How much charge puts NaLi¹³⁺'s 4fφ level at −50/9?

An electron in ℝ³ has H = −½Δ − λ(11/r_A + 3/r_B) in atomic units, with A and B fixed 0.6 apart. 4fφ is the lowest level with axial angular momentum 3. We enclose the coupling λ at which its energy is −50/9.

Bounds are rounded outwards (lower ones down, upper ones up), and the denominator ⟨P·WP⟩ is rounded down. Gaps come from the printed bounds.

Put ξ = (r_A+r_B)/0.6, η = (r_B−r_A)/0.6 and ψ = (x+iy)³e^(−ξ)P(ξ,η), with AB along z. Times 2r_Ar_B, the equation becomes LP = λWP, with W = 8.4ξ + 4.8η ≥ 3.6 and
LP = −(ξ²−1)(P_ξξ − 2P_ξ) − 8ξ(P_ξ − P) − (1−η²)(P_ηη − P) + 8ηP_η.
L is symmetric for the weight [(ξ²−1)(1−η²)]³e^(−2ξ), under which ξ and η are independent, with ⟨ξ⟩ = 591/154, ⟨ξ²⟩ = 1259/77, ⟨η²⟩ = 1/9, ⟨η⁴⟩ = 1/33, ⟨η⁶⟩ = 5/429 and ⟨η⁸⟩ = 7/1287.

λ is the lowest eigenvalue of this problem, and Temple's bound needs a floor ρ under the second. The values of 1/λ are the eigenvalues of the attraction relative to −½Δ + 50/9. For one charge Z they are (3/10)Z times 1/4 (once), 1/5, 1/6, …, from hydrogen's levels at m = 3. By Weyl's inequality, the sum's second is at most A's second plus B's first. So 1/λ₂ ≤ (33/10)(1/5) + (9/10)(1/4), and ρ = 200/177 will do. Adding the two top ones already gives λ ≥ 20/21.

L acts as
L(1) = 1 + 8ξ − η²,
L(η) = 9η + 8ξη − η³,
L(η²) = −2 + 19η² + 8ξη² − η⁴,
so P = 5 + 3η + η² has LP = 3 + 40ξ + 27η + 24ξη + 14η² + 8ξη² − 3η³ − η⁴ and WP = 42ξ + 24η + 25.2ξη + 14.4η² + 8.4ξη² + 4.8η³.
Then ⟨P·LP⟩/⟨P·WP⟩ ≈ 865.3761/891.8132, the mean, is between 0.97035 and 0.97036, so λ ≤ 0.97036. The residual f = LP − 0.97WP is
3 − 0.74ξ + 3.72η − 0.444ξη + 0.032η² − 0.148ξη² − 7.656η³ − η⁴.
Averaged over η, f² is about 9.3389 − 4.6569ξ + 0.59451ξ², and its exact coefficients give ⟨f²⟩ ≤ 1.19. The variance is at most ⟨f²/W⟩/⟨P·WP⟩, and W ≥ 3.6 puts that under 1.19/(3.6×891.8132) ≤ 0.000371. Temple's bound, mean − variance/(ρ − mean), is λ ≥ 0.97035 − 0.000371/(200/177 − 0.97036) ≥ 0.9680.

Goerisch's device recovers what W ≥ 3.6 wastes: for any polynomial w, ⟨f²/W⟩ ≤ 2⟨fw⟩ − ⟨Ww²⟩ + ⟨(f−Ww)²⟩/3.6. From 0.331 at w = 0, the best w of degrees (0,1) in ξ and η gives 0.311 (λ ≥ 0.96816), (1,2) gives 0.122 (λ ≥ 0.96949), (1,4) gives 0.0762 (λ ≥ 0.96981), (2,6) gives 0.0476 (λ ≥ 0.97001) and (4,8) gives 0.0401 (λ ≥ 0.97006).

At w = 0, dropping any term but the 5 from 5 + 3η + η² leaves [0.818, 0.981] without 3η and [0.955, 0.971] without η².

Lehmann's method maximizes Temple's bound over all P of given degrees in ξ and η, still with ρ = 200/177. The small w has the same degrees as P, and the large w, which the gap refers to, one more in ξ and two more in η. Each row raises whichever degree turns out to help more.
degrees | λ ≥ (small w) | λ ≥ (large w) | λ ≤ | gap/λ | time
(0,0) | 0.834 | 0.958 | 0.980 | 2.3% | 3 ms
(0,1) | 0.9601 | 0.9687 | 0.9708 | 0.22% | 6 ms
(0,2) | 0.96824 | 0.96982 | 0.97036 | 0.056% | 9 ms
(1,2) | 0.96975 | 0.97011 | 0.97024 | 0.013% | 20 ms
(2,2) | 0.969923 | 0.970163 | 0.970228 | 0.0067% | 40 ms
(2,3) | 0.970171 | 0.970203 | 0.970220 | 0.0018% | 70 ms
(3,3) | 0.9702028 | 0.9702136 | 0.9702185 | 0.00051% | 0.1 s
(4,3) | 0.9702098 | 0.9702163 | 0.9702183 | 0.00021% | 0.2 s
(4,4) | 0.9702155 | 0.9702170 | 0.9702182 | 0.00012% | 0.3 s

By scaling, charges 11 and 3 at the distance 0.6λ have the energy (−50/9)/λ². By the virial theorem, distance times energy falls as they part, so NaLi¹³⁺ at 0.6 has 4fφ below (−50/9)/0.970219 ≤ −5.726.